H₄³⁺ as an even chain: a lower bound from the local energy, built term by term

An electron moves around these fixed nuclei, with positions (x, y, z) in bohr:
  1: charge 1 at (0, 0, −2.4)
  2: charge 1 at (0, 0, −0.8)
  3: charge 1 at (0, 0, 0.8)
  4: charge 1 at (0, 0, 2.4)
E is the ground-state energy. In atomic units, without the constant repulsion between the nuclei, H = −∇²/2 + V, where V is the sum over the nuclei of −(charge)/(distance from the nucleus). Write Δ for ∇².
A variational calculation with many Gaussians gives E ≈ −2.1205 (computed). The task is to prove a lower bound without a basis set.

Terms that are alike share a coefficient, and are written as sums:
  Σ is over all the nuclei
  Σ_A is over nuclei 1 and 4
  Σ_B is over nuclei 2 and 3
  Σ_K is over the pairs (1, 2) and (4, 3), 1.6 apart
  Σ_L is over the pair (2, 3), 1.6 apart
Inside a sum, a is the electron's distance from the first nucleus and b from the second. So |∇a| = 1 and Δa = 2/a, and c = ∇a·∇b is the cosine of the angle between the directions to the two nuclei. Also r² = x² + y² + z².

The local energy of φ = exp(−S) is
  W = Hφ/φ = V + ΔS/2 − |∇S|²/2.
For any state ψ, integration by parts gives ⟨ψ|H − W|ψ⟩ = ∫|∇ψ − ψ∇φ/φ|²/2 ≥ 0, so E ≥ inf W (Barta's inequality). Here S must be finite inside the region. It may have cusps, but no kink across a surface, which would add a delta function to W. W is concave in the coefficients of S, so optimizing them is a convex problem with one constraint for each configuration, and only a few constraints are active. Adding a multiple of f to S changes W at the rate Δf/2 − ∇S·∇f. It can raise the best bound by at most its coefficient times the sum of these rates, weighted by the active constraints' Lagrange multipliers. Limits are for ε → 0⁺. Where W diverges, the constraint is that its leading coefficient is not negative, and the rates are those of that coefficient. The rates use the printed coefficients. Multipliers and optimized values are only computed. The multipliers add up to 1, apart from those where W diverges, and negligible ones are left out. “Proved” means that W ≥ the bound was verified for all configurations by interval arithmetic on boxes, with 1/r as a coordinate far away, and with each pole bounded through its coefficient. Proved bounds are rounded down, and the gaps and their percentages come from the bounds and E as printed.

Start with S = α Σ_A(a) + β Σ_B(a), a product of orbitals on all the nuclei. W's poles at the nuclei must not be negative, so α ≥ 1 and β ≥ 1. But far away all the ∇a are parallel, so |∇S|² tends to at least 16, and the best bound is only −8. S needs each cusp only near its own nucleus.

Each new term comes from a scan of simple ones, with additive constants sized from the variational calculation. Every candidate in turn is added, with all the coefficients roughly optimized, and one is picked by how close its bound comes to the computed E, with a penalty for a long formula. The other candidates shown are sampled afterwards, favouring those that gain, but leaving out any that beat it or nearly tie. Pairs of the candidates shown are tried too, though some may be skipped. A pair is kept only if it looks clearly better than those tried that include the term picked and have no tiny coefficient. The search also tries dropping a term that it added earlier, or changing any additive constant in it. These tries are reported only when they are adopted.

Round 1. About 130 candidates are tried for a term γf, including these:
  f = ln(0.5 Σ_A(exp(−a)) + Σ_B(exp(−a))).
  f = Σ_B(ln(3 + a²)), Δf = Σ_B(6/(3 + a²) − 4a²/(3 + a²)²).
  f = ln(Σ(1/(5 + a))), for which, with m for the sum, ∇m = Σ((−1/(5 + a)²)∇a), Δm = Σ(2/(5 + a)³ − 2/(a(5 + a)²)) and Δf = Δm/m − |∇m|²/m².
  f = Σ_B(√(3 + a²)), Δf = Σ_B(3/√(3 + a²) − a²/((3 + a²)√(3 + a²))).
With all the coefficients optimized again:
  f | best γ | bound
  ln(0.5 Σ_A(exp(−a)) + Σ_B(exp(−a))) | −1.3 | −2.16
  Σ_B(ln(3 + a²)) | no gain (meaning under about 1% of what is left to gain)
  ln(Σ(1/(5 + a))) | −22 | −2.32
  Σ_B(√(3 + a²)) | −1.5 | −2.43
Keep ln(0.5 Σ_A(exp(−a)) + Σ_B(exp(−a))), so that S = α Σ_A(a) + β Σ_B(a) + γ ln(0.5 Σ_A(exp(−a)) + Σ_B(exp(−a))).
With γ = −1.3, β = 0.06 and α = 0.187, E ≥ −2.162 is proved, which leaves a gap of 0.042 to the computed E.
At the optimum, the active constraints are:
  (1) (0.64, 0, 0), 1.0 from nuclei 2 and 3: multiplier 0.78
  (2) (0, 0, 2.85), 0.45 from nucleus 4: multiplier 0.22

Round 2. About 120 candidates are tried for a term δf, including these:
  f = Σ_B(1/(0.3 + a²)), Δf = Σ_B(8a²/(0.3 + a²)³ − 6/(0.3 + a²)²).
  f = Σ_B(ln(3 + a²)).
  f = ln(Σ(1/(2 + a))), for which, with m for the sum, ∇m = Σ((−1/(2 + a)²)∇a), Δm = Σ(2/(2 + a)³ − 2/(a(2 + a)²)) and Δf = Δm/m − |∇m|²/m².
  f = Σ_K((a − b)⁴), Δf = Σ_K(8(a − b)³/a − 8(a − b)³/b + 24(1 − c)(a − b)²).
  f = Σ_B(ln(1 + a²)), Δf = Σ_B(6/(1 + a²) − 4a²/(1 + a²)²).
  f = Σ_L(1/(3 + ab)), Δf = Σ_L(−2a/(b(3 + ab)²) − 2b/(a(3 + ab)²) − 2c/(3 + ab)² + 2a²/(3 + ab)³ + 2b²/(3 + ab)³ + 4abc/(3 + ab)³).
One more from the sample is left out, because its weighted sum of rates is unreliable.
With all the coefficients optimized again:
  f | rates at (1), (2) | weighted sum | best δ | bound
  Σ_B(1/(0.3 + a²)) | 1.4, 0.47 | 1.2 | 0.015 | −2.145
  Σ_B(ln(3 + a²)) | 0.64, −1.5 | 0.17 | 0.13 | −2.140
  ln(Σ(1/(2 + a))) | −0.018, 0.14 | 0.017 | 0.84 | −2.147
  Σ_K((a − b)⁴) | −1.4, −30 | −7.7 | −0.00049 | −2.157
  Σ_B(ln(1 + a²)) | 0.76, −2.0 | 0.15 | 0.034 | −2.156
  Σ_L(1/(3 + ab)) | −0.011, 0.091 | 0.011 | 0.76 | −2.153
Keep Σ_B(ln(3 + a²)), so that S = α Σ_A(a) + β Σ_B(a) + γ ln(0.5 Σ_A(exp(−a)) + Σ_B(exp(−a))) + δ Σ_B(ln(3 + a²)).
With δ = 0.13, γ = −1.326, β = −0.0017 and α = 0.14, E ≥ −2.1409 is proved, which leaves a gap of 0.020.
At the optimum, the active constraints are:
  (1) (0.83, 0, 1.08), 0.88 from nucleus 3: multiplier 0.52
  (2) (0.8, 0, 0), 1.1 from nuclei 2 and 3: multiplier 0.44
  (3) (0, 0, 2.76), 0.36 from nucleus 4: multiplier 0.04
  (4) (ε, 0, 0.8), on nucleus 3: εW → β − 0.756γ − 1 (to three digits), multiplier 0.28

Round 3. About 110 candidates are tried for a term ηf, including these:
  f = ln(Σ(1/(0.5 + a²))), for which, with m for the sum, ∇m = Σ((−2a/(0.5 + a²)²)∇a), Δm = Σ(8a²/(0.5 + a²)³ − 6/(0.5 + a²)²) and Δf = Δm/m − |∇m|²/m².
  f = Σ_L(ab/(1 + a + b)), Δf = Σ_L(2a/(b(1 + a + b)) + 2b/(a(1 + a + b)) + 2c/(1 + a + b) − 2a(2 + c)/(1 + a + b)² − 2b(2 + c)/(1 + a + b)² + 4ab(1 + c)/(1 + a + b)³).
  f = ln(2 Σ_A(exp(−2a)) + Σ_B(exp(−2a))).
  f = Σ_L(ab/(0.3 + a + b)), Δf = Σ_L(2a/(b(0.3 + a + b)) + 2b/(a(0.3 + a + b)) + 2c/(0.3 + a + b) − 2a(2 + c)/(0.3 + a + b)² − 2b(2 + c)/(0.3 + a + b)² + 4ab(1 + c)/(0.3 + a + b)³).
  f = z²/√(0.3 + r²), Δf = −7z²/((0.3 + r²)√(0.3 + r²)) + 3r²z²/((0.3 + r²)²√(0.3 + r²)) + 2/√(0.3 + r²).
With all the coefficients optimized again:
  f | rates at (1), (2), (3), (4) | weighted sum | best η | bound
  ln(Σ(1/(0.5 + a²))) | 0.54, 0.49, −1.5, 0 | 0.44 | 0.020 | −2.1350
  Σ_L(ab/(1 + a + b)) | −0.15, −0.079, −0.67, 0.62 | 0.034 | 0.018 | −2.1398
  ln(2 Σ_A(exp(−2a)) + Σ_B(exp(−2a))) | 0.77, 0.87, −2.0, −1.8 | 0.20 | 0.020 | −2.1380
  Σ_L(ab/(0.3 + a + b)) | −0.19, −0.13, −0.70, 0.84 | 0.051 | 0.014 | −2.1396
  z²/√(0.3 + r²) | −0.25, 1.0, −2.1, 0 | 0.23 | 0.0043 | −2.1398
Keep ln(Σ(1/(0.5 + a²))), so that S = α Σ_A(a) + β Σ_B(a) + γ ln(0.5 Σ_A(exp(−a)) + Σ_B(exp(−a))) + δ Σ_B(ln(3 + a²)) + η ln(Σ(1/(0.5 + a²))).
With η = 0.02, δ = 0.17, γ = −1.374, β = −0.03 and α = 0.135, E ≥ −2.1354 is proved, which leaves a gap of 0.015.
At the optimum, the active constraints are:
  (1) (1.07, 0, 0), 1.3 from nuclei 2 and 3: multiplier 0.4
  (2) (0.87, 0, 1.19), 0.95 from nucleus 3: multiplier 0.34
  (3) (0.33, 0, 0.82), 0.33 from nucleus 3: multiplier 0.24
  (4) (0, 0, 2.73), 0.33 from nucleus 4: multiplier 0.02

Round 4. About 110 candidates are tried for a term ζf, including these:
  f = Σ_L(ln(0.3 + (a − b)²)), Δf = Σ_L(4(a − b)/(a(0.3 + (a − b)²)) − 4(a − b)/(b(0.3 + (a − b)²)) + 4(1 − c)/(0.3 + (a − b)²) + 8(a − b)²(c − 1)/(0.3 + (a − b)²)²).
  f = Σ_K(ln(a + b)), Δf = Σ_K(2/(a(a + b)) + 2/(b(a + b)) − 2(1 + c)/(a + b)²).
  f = Σ_A(ln(0.3 + a)), Δf = Σ_A(2/(a(0.3 + a)) − 1/(0.3 + a)²).
  f = Σ_B(a²/(3 + a)), Δf = Σ_B(6/(3 + a) − 6a/(3 + a)² + 2a²/(3 + a)³).
  f = ln(1.5 Σ_A(exp(−1.2a)) + Σ_B(exp(−1.2a))).
  f = Σ_L(1/(a + b)), Δf = Σ_L(−2/(a(a + b)²) − 2/(b(a + b)²) + 4(1 + c)/(a + b)³).
  f = Σ_A(ln(3 + a)), Δf = Σ_A(2/(a(3 + a)) − 1/(3 + a)²).
With all the coefficients optimized again:
  f | rates at (1), (2), (3), (4) | weighted sum | best ζ | bound
  Σ_L(ln(0.3 + (a − b)²)) | 4.8, −0.51, −2.8, −0.26 | 1.1 | no gain
  Σ_K(ln(a + b)) | −0.42, −0.37, 0.96, −0.73 | −0.078 | −0.025 | −2.1340
  Σ_A(ln(0.3 + a)) | −0.20, −0.099, 0.15, 0.49 | −0.068 | −0.014 | −2.1343
  Σ_B(a²/(3 + a)) | −0.029, −0.21, 0.77, −1.8 | 0.066 | 0.025 | −2.1339
  ln(1.5 Σ_A(exp(−1.2a)) + Σ_B(exp(−1.2a))) | 0.61, 0.40, −1.3, −1.2 | 0.044 | 0.019 | −2.1343
  Σ_L(1/(a + b)) | 0.20, 0.19, −0.20, 0.11 | 0.099 | 0.0039 | −2.1347
  Σ_A(ln(3 + a)) | −0.075, −0.025, 0.096, 0.15 | −0.012 | −0.22 | −2.1335
Keep Σ_A(ln(3 + a)), so that S = α Σ_A(a) + β Σ_B(a) + γ ln(0.5 Σ_A(exp(−a)) + Σ_B(exp(−a))) + δ Σ_B(ln(3 + a²)) + η ln(Σ(1/(0.5 + a²))) + ζ Σ_A(ln(3 + a)).
With ζ = −0.2, η = 0.02, δ = 0.19, γ = −1.396, β = −0.0512 and α = 0.175, E ≥ −2.1339 is proved, which leaves a gap of 0.013.
At the optimum, the active constraints are:
  (1) (1.24, 0, 0), 1.5 from nuclei 2 and 3: multiplier 0.51
  (2) (0, 0, 0), 0.80 from nuclei 2 and 3: multiplier 0.21
  (3) (0.8, 0, 1.4), 1.0 from nucleus 3: multiplier 0.12
  (4) (0, 0, 2.7), 0.30 from nucleus 4: multiplier 0.09
  (5) (0.2, 0, 0.9), 0.22 from nucleus 3: multiplier 0.05
  (6) (0, 0, 0.5), 0.30 from nucleus 3: multiplier 0.02

Round 5. About 100 candidates are tried for a term κf, including these:
  f = ln(Σ(1/(0.5 + a)⁴)), for which, with m for the sum, ∇m = Σ((−4/(0.5 + a)⁵)∇a), Δm = Σ(20/(0.5 + a)⁶ − 8/(a(0.5 + a)⁵)) and Δf = Δm/m − |∇m|²/m².
  f = ln(1.5 Σ_A(exp(−0.8a)) + Σ_B(exp(−0.8a))).
  f = √(0.3 + r²), Δf = 3/√(0.3 + r²) − r²/((0.3 + r²)√(0.3 + r²)).
  f = Σ_L(ln(3 + ab)), Δf = Σ_L(2a/(b(3 + ab)) + 2b/(a(3 + ab)) + 2c/(3 + ab) − a²/(3 + ab)² − b²/(3 + ab)² − 2abc/(3 + ab)²).
  f = Σ_K((a − b)²/(a + b)²), Δf = Σ_K(4(a − b)/(a(a + b)²) − 4(a − b)/(b(a + b)²) + 4(1 − c)/(a + b)² − 4(a − b)²/(a(a + b)³) − 4(a − b)²/(b(a + b)³) + 12(1 + c)(a − b)²/(a + b)⁴).
With all the coefficients optimized again:
  f | rates at (1), (2), (3), (4), (5), (6) | weighted sum | best κ | bound
  ln(Σ(1/(0.5 + a)⁴)) | 1.9, 2.0, 2.1, −4.7, −14, −9.2 | 0.33 | 0.0010 | −2.1332
  ln(1.5 Σ_A(exp(−0.8a)) + Σ_B(exp(−0.8a))) | 0.447, −0.484, 0.137, −0.805, −1.35, −1.10 | −0.019 | no gain
  √(0.3 + r²) | −0.40, 2.7, −0.39, −1.3, 0.36, 2.1 | 0.26 | 0.036 | −2.1273
  Σ_L(ln(3 + ab)) | −0.28, 0.27, −0.22, −0.78, 1.7, 0.84 | −0.081 | −0.059 | −2.1304
  Σ_K((a − b)²/(a + b)²) | 0.25, −0.46, 0.51, −0.71, −3.1, −2.0 | −0.17 | −0.011 | −2.1327
Keep √(0.3 + r²), so that S = α Σ_A(a) + β Σ_B(a) + γ ln(0.5 Σ_A(exp(−a)) + Σ_B(exp(−a))) + δ Σ_B(ln(3 + a²)) + η ln(Σ(1/(0.5 + a²))) + ζ Σ_A(ln(3 + a)) + κ√(0.3 + r²).
With κ = 0.036, ζ = −0.95, η = 0.012, δ = 0.111, γ = −1.43, β = −0.079 and α = 0.377, E ≥ −2.1276 is proved, which leaves a gap of 0.0071.
At the optimum, the active constraints with the largest multipliers are:
  (1) (1.34, 0, 0), 1.6 from nuclei 2 and 3: multiplier 0.407
  (2) (0.65, 0, 0), 1.0 from nuclei 2 and 3: multiplier 0.31
  (3) (0.3, 0, 1.3), 0.58 from nucleus 3: multiplier 0.11
  (4) (0.2, 0, 0.9), 0.22 from nucleus 3: multiplier 0.07

Round 6. About 90 candidates are tried for a term νf, including these:
  f = Σ_L(1/(a² + b²)), Δf = Σ_L(−12/(a² + b²)² + 8a²/(a² + b²)³ + 8b²/(a² + b²)³ + 16abc/(a² + b²)³).
  f = Σ_K(ln(0.3 + ab)), Δf = Σ_K(2a/(b(0.3 + ab)) + 2b/(a(0.3 + ab)) + 2c/(0.3 + ab) − a²/(0.3 + ab)² − b²/(0.3 + ab)² − 2abc/(0.3 + ab)²).
  f = ln(1.5 Σ_A(exp(−2a)) + Σ_B(exp(−2a))).
  f = ln(Σ(exp(−2a))), for which, with m for the sum, ∇m = Σ((−2 exp(−2a))∇a), Δm = Σ((4 − 4/a) exp(−2a)) and Δf = Δm/m − |∇m|²/m².
With all the coefficients optimized again:
  f | best ν | bound
  Σ_L(1/(a² + b²)) | 0.0087 | −2.1269
  Σ_K(ln(0.3 + ab)) | no gain
  ln(1.5 Σ_A(exp(−2a)) + Σ_B(exp(−2a))) | 0.015 | −2.1256
  ln(Σ(exp(−2a))) | 0.014 | −2.1259
Keep ln(1.5 Σ_A(exp(−2a)) + Σ_B(exp(−2a))), so that S = α Σ_A(a) + β Σ_B(a) + γ ln(0.5 Σ_A(exp(−a)) + Σ_B(exp(−a))) + δ Σ_B(ln(3 + a²)) + η ln(Σ(1/(0.5 + a²))) + ζ Σ_A(ln(3 + a)) + κ√(0.3 + r²) + ν ln(1.5 Σ_A(exp(−2a)) + Σ_B(exp(−2a))).
With ν = 0.015, κ = 0.04, ζ = −0.95, η = 0.007, δ = 0.103, γ = −1.468, β = −0.081 and α = 0.3725, E ≥ −2.1258 is proved, which leaves a gap of 0.0053.
At the optimum, the active constraints are:
  (1) (1.13, 0, 0.6), 1.1 from nucleus 3: multiplier 0.474
  (2) (0.86, 0, 0.21), 1.0 from nucleus 3: multiplier 0.16
  (3) (0.17, 0, 0.56), 0.29 from nucleus 3: multiplier 0.16
  (4) (0.57, 0, 1.52), 0.92 from nucleus 3: multiplier 0.15
  (5) (0, 0, 2.67), 0.27 from nucleus 4: multiplier 0.05
  (6) (0.1/ε, 0, 1/ε), far away: multiplier 0.006

Round 7. About 80 candidates are tried for a term τf, including these:
  f = Σ_K(ln(a + b)).
  f = 1/Σ(a), for which, with m for the sum, ∇m = Σ((1)∇a), Δm = Σ(2/a) and Δf = 2|∇m|²/m³ − Δm/m².
  f = Σ_L(1/(a² + b²)).
  f = Σ_K(a/(3 + b)), Δf = Σ_K(2/(a(3 + b)) − 2a/(b(3 + b)²) − 2c/(3 + b)² + 2a/(3 + b)³).
  f = Σ_K(ln(3 + ab)), Δf = Σ_K(2a/(b(3 + ab)) + 2b/(a(3 + ab)) + 2c/(3 + ab) − a²/(3 + ab)² − b²/(3 + ab)² − 2abc/(3 + ab)²).
With all the coefficients optimized again:
  f | rates at (1), (2), (3), (4), (5), (6) | weighted sum | best τ | bound
  Σ_K(ln(a + b)) | −0.53, −0.26, 1.2, 0.16, −0.47, 0 | −0.10 | −0.017 | −2.1246
  1/Σ(a) | 0.0296, 0.0101, −0.106, 0.00943, 0.0332, 0 | 0.0018 | 0.15 | −2.1255
  Σ_L(1/(a² + b²)) | 0.30, 0.28, −0.97, 0.15, 0.083, 0 | 0.058 | no gain
  Σ_K(a/(3 + b)) | −0.0025, −0.032, −0.49, 0.26, 0.31, 0 | −0.030 | −0.096 | −2.1244
  Σ_K(ln(3 + ab)) | −0.47, −0.049, 2.0, −0.17, 0.39, 0 | 0.083 | 0.030 | −2.1245
Keep Σ_K(a/(3 + b)), so that S = α Σ_A(a) + β Σ_B(a) + γ ln(0.5 Σ_A(exp(−a)) + Σ_B(exp(−a))) + δ Σ_B(ln(3 + a²)) + η ln(Σ(1/(0.5 + a²))) + ζ Σ_A(ln(3 + a)) + κ√(0.3 + r²) + ν ln(1.5 Σ_A(exp(−2a)) + Σ_B(exp(−2a))) + τ Σ_K(a/(3 + b)).
With τ = −0.09, ν = 0.026, κ = 0.015, ζ = −0.91, η = 0.002, δ = 0.11, γ = −1.476, β = −0.08367 and α = 0.3942, E ≥ −2.1247 is proved, which leaves a gap of 0.0042.

In all, S = 0.3942 Σ_A(a) − 0.08367 Σ_B(a) − 1.476 ln(0.5 Σ_A(exp(−a)) + Σ_B(exp(−a))) + 0.11 Σ_B(ln(3 + a²)) + 0.002 ln(Σ(1/(0.5 + a²))) − 0.91 Σ_A(ln(3 + a)) + 0.015√(0.3 + r²) + 0.026 ln(1.5 Σ_A(exp(−2a)) + Σ_B(exp(−2a))) − 0.09 Σ_K(a/(3 + b))
gives E ≥ −2.1247. The gap is 0.20% of the binding energy, −E.